Frustrating spins 2 on a centred wheel with 5 spokes

All 6 sites have spin s = 2. H = Σ J Sᵢ·Sⱼ over 10 bonds:
J = 3 on 3–4, 4–5
J = 1 on 1–6, 2–6, 3–6, 5–6
J = x on 1–2, 1–5, 2–3, 4–6
As x rises from 0, bound the first point x* at which the ground state's total spin changes.

Bounds are rounded outwards (lower ones down, upper ones up), and the intercepts and slopes of the states' lines are rounded up. Percentages come from the printed bounds.

Write H = A + xB. For x ≤ 0, Lieb–Mattis applies to the sublattices {1,2,3,5} and {4,6}, of spins 4×2 = 8 and 2×2 = 4, so S = 4. Let E be the lowest energy with S = 4, and F that of the other 12 sectors. Certified diagonalization (0.1 s) gives, at x = 0:
S | multiplets | energy ≥ | slope ⟨B⟩ ≤
0 | 65 | −40.001 | −1.999
1 | 180 | −41.717 | 0.592
2 | 260 | −43.569 | 4.270
3 | 295 | −45.473 | 8.984
4 | 285 | −47.404 | 14.719
5 | 240 | −42.134 | 14.457
6 | 180 | −35.703 | 14.120
7 | 120 | −28.034 | 13.692
The 5 sectors left out have energy ≥ −18.989.

Split B into solvable pieces, with S(…) summing spins:
  0.5 S₁·S(2,5) ≥ −0.5×2×(4 + 1) = −5; likewise S₂·S(1,3)
  0.5 S₁·S₅ ≥ −0.5×2×(2 + 1) = −3; likewise S₂·S₃
  S₄·S₆ ≥ −2×(2 + 1) = −6
Pairs in several pieces get their full J: 2×0.5 = 1 on 1–2, 1–5 (and pairs equivalent by symmetry). So B ≥ −2×5 − 2×3 − 6 = −22. By Weyl, F ≥ −45.473 − 22x while E's state at x = 0 gives E ≤ −47.403 + 14.719x, so x* ≥ 1.93/36.719 ≥ 0.0525.

E and F are concave, so they lie above their chords and below their states' lines ⟨A⟩ + x⟨B⟩. The spin holds while one of E's lines is under F's chords, and has changed once one of F's lines is under E's chords. A coarse scan first finds the spin changed at x = 0.5, so start there.
x = 0.5: E ≥ −40.307 with line −47.036 + 13.461x, and F ≥ −41.735 (S = 2) with line −43.275 + 3.083x.
  −47.403 + 14.719x minus F's chord is −1.93 at 0 and 1.6915 at 0.5, so x* ≥ 0.5×1.93/3.6215 ≥ 0.26.
  S = 3's line from x = 0, −45.472 + 8.984x, minus E's chord is 1.932 at 0 and −0.673 at 0.5, so x* ≤ 0.5×1.932/2.605 ≤ 0.38.
x = 0.3: E ≥ −43.07 with line −47.305 + 14.122x, and F ≥ −42.877 (S = 3) with line −45.37 + 8.313x.
  [0, 0.3] is safe: at worst, at 0.3, −43.068 < −42.877.
  −47.305 + 14.122x minus F's chord is −0.1914 at 0.3 and 1.491 at 0.5, so x* ≥ 0.3 + 0.2×0.1914/1.6824 ≥ 0.322.
  −45.37 + 8.313x minus E's chord is 0.1939 at 0.3 and −0.9065 at 0.5, so x* ≤ 0.3 + 0.2×0.1939/1.1004 ≤ 0.336.
x = 0.34: E ≥ −42.5064 with line −47.27 + 14.0109x, and F ≥ −42.5461 (S = 3) with line −45.3387 + 8.214x.
  −47.27 + 14.0109x minus F's chord is −0.18973 at 0.3 and 0.039806 at 0.34, so x* ≥ 0.3 + 0.04×0.18973/0.229536 ≥ 0.3330.
  −45.3387 + 8.214x minus E's chord is 0.1955 at 0.3 and −0.03954 at 0.34, so x* ≤ 0.3 + 0.04×0.1955/0.23504 ≤ 0.3333.

So 0.3330 ≤ x* ≤ 0.3333. The width is 0.090% of the lower end, and Weyl's bound reached 16% of that end. To first order in x, S = 3 would cross at (−45.473 + 47.404)/(14.719 − 8.984) ≈ 0.337. Classical spins start to cant near 0.324. Further diagonalization finds a ground state with S = 3 at x = 0.334; S = 2 at x = 0.5; S = 0 at x = 1; S = 1 at x = 1.5, 2, 3 and 5; S = 0 at x = 10.